The lowest band of a two-dimensional electron in a reversing magnetic field

H = −∂²/∂x² + (−i∂/∂y − A(x))² acts in the continuum plane. The field B = A′ is −1 for x < 0, 0 for 0 < x < 2, −0.5 for 2 < x < 3 and 1 for x > 3, and A(0) = 0. Enclose E, the bottom of the spectrum.

Bounds are rounded outwards (lower ones down, upper ones up), and the least values of G and the parabolas' minima are rounded down. Gaps come from the printed numbers.

Here A = −x, 0, −½x + 1 and x − 3.5 in turn. For ψ = e^(iky)f(x), the potential for f is (A − k)², with lowest level E(k). The commutator of the two velocities gives H ≥ B ≥ −1. Dropping the field altogether gives 0.

From above, take f = 10 + 3x − x² on −2 < x < 5, and 0 elsewhere.
x | ∫f² | ∫f′² | ∫Af² | ∫A²f²
−2 to 0 | 1216/15 | 158/3 | 676/15 | 4048/105
0 to 2 | 4096/15 | 14/3 | 0 | 0
2 to 3 | 3751/30 | 13/3 | −3529/120 | 3977/420
3 to 5 | 1216/15 | 158/3 | 68/15 | 1444/105
The best k is ⟨A⟩ ≈ 0.0360, with energy 0.2041 + 0.1103 − 0.0013, so E ≤ 0.314.

At k = 0, for any continuous F, expanding ∫(f′ + Ff)² ≥ 0 bounds E(k) by the least of G = F′ − F² + A².
x | F | G | least
below −0.5 | −0.46 + 0.8x | 0.5884 + 0.736x + 0.36x² | 0.212
−0.5 to 0 | −0.52 + 0.68x | 0.4096 + 0.7072x + 0.5376x² | 0.190
0 to 0.5 | −0.52 + 0.48x | 0.2096 + 0.4992x − 0.2304x² | 0.209
0.5 to 1 | −0.42 + 0.28x | 0.1036 + 0.2352x − 0.0784x² | 0.201
1 to 1.5 | −0.38 + 0.24x | 0.0956 + 0.1824x − 0.0576x² | 0.220
1.5 to 2 | −0.32 + 0.2x | 0.0976 + 0.128x − 0.04x² | 0.193
2 to 2.5 | −0.32 + 0.2x | 1.0976 − 0.872x + 0.21x² | 0.192
2.5 to 3 | −0.22 + 0.16x | 1.1116 − 0.9296x + 0.2244x² | 0.190
3 to 3.5 | −1.06 + 0.44x | 11.5664 − 6.0672x + 0.8064x² | 0.209
3.5 to 4 | −1.34 + 0.52x | 10.9744 − 5.6064x + 0.7296x² | 0.204
above 4 | −2.46 + 0.8x | 6.9984 − 3.064x + 0.36x² | 0.478
So E(0) ≥ 0.190, against an uncertified estimate of 0.260.

Outside −3 ≤ k ≤ 2.5, |A − k| ≥ 2.5 for 0 ≤ x ≤ 3. Any zero of A − k then has 2.5 magnetic lengths of uniform field on each side. Cut out with Neumann ends, that oscillator starts above 0.98|B|, and the potential is higher everywhere else, so E(k) ≥ 0.98. In between, E(k) − k² is a minimum of functions linear in k, so it's concave and lies above its chords. Fine step potentials bound E(k) at each node:
k | E(k) ≥ | parabola below E back to the last node (rounded) | its minimum
−3 | 8.541 | – | –
−0.6 | 0.571 | k² + 0.2792k + 0.3785 | 0.571 at −0.6
0 | 0.259 | k² + 0.0800k + 0.2590 | 0.257 at −0.04
0.3 | 0.334 | k² − 0.0500k + 0.2590 | 0.258 at 0.03
1.1 | 0.879 | k² − 0.7188k + 0.4596 | 0.330 at 0.36
2.5 | 0.999 | k² − 3.5143k + 3.5347 | 0.447 at 1.76
The weakest stretch, −0.6 to 0, gives E ≥ 0.257.

Finite elements at k = −0.005 give E ≤ 0.259862. Adding nodes where the bound is weakest, with each E(k) bounded to five places:
nodes | weakest k | lower | gap/max abs(B) | seconds
2 | 0.44 | −3.3 | 3.6 | 1
4 | 0.27 | 0.187 | 0.073 | 2
7 | 0.03 | 0.25921 | 6.5e-4 | 3
9 | −0.01 | 0.259829 | 3.3e-5 | 3
With 9 nodes, the parabolas stay above the unrounded upper bound outside [−0.02, 0.06], so any minimizing k lies there.

At k = −0.005, ⟨x⟩ ≈ 1.66, ⟨(A − k)²⟩ ≈ 0.0803 and E″ ≈ 1.7, and the regions hold 0.08685, 0.52300, 0.24455 and 0.14560 of the state (uncertified). The band dips at least 0.740 below the bulk Landau level 1.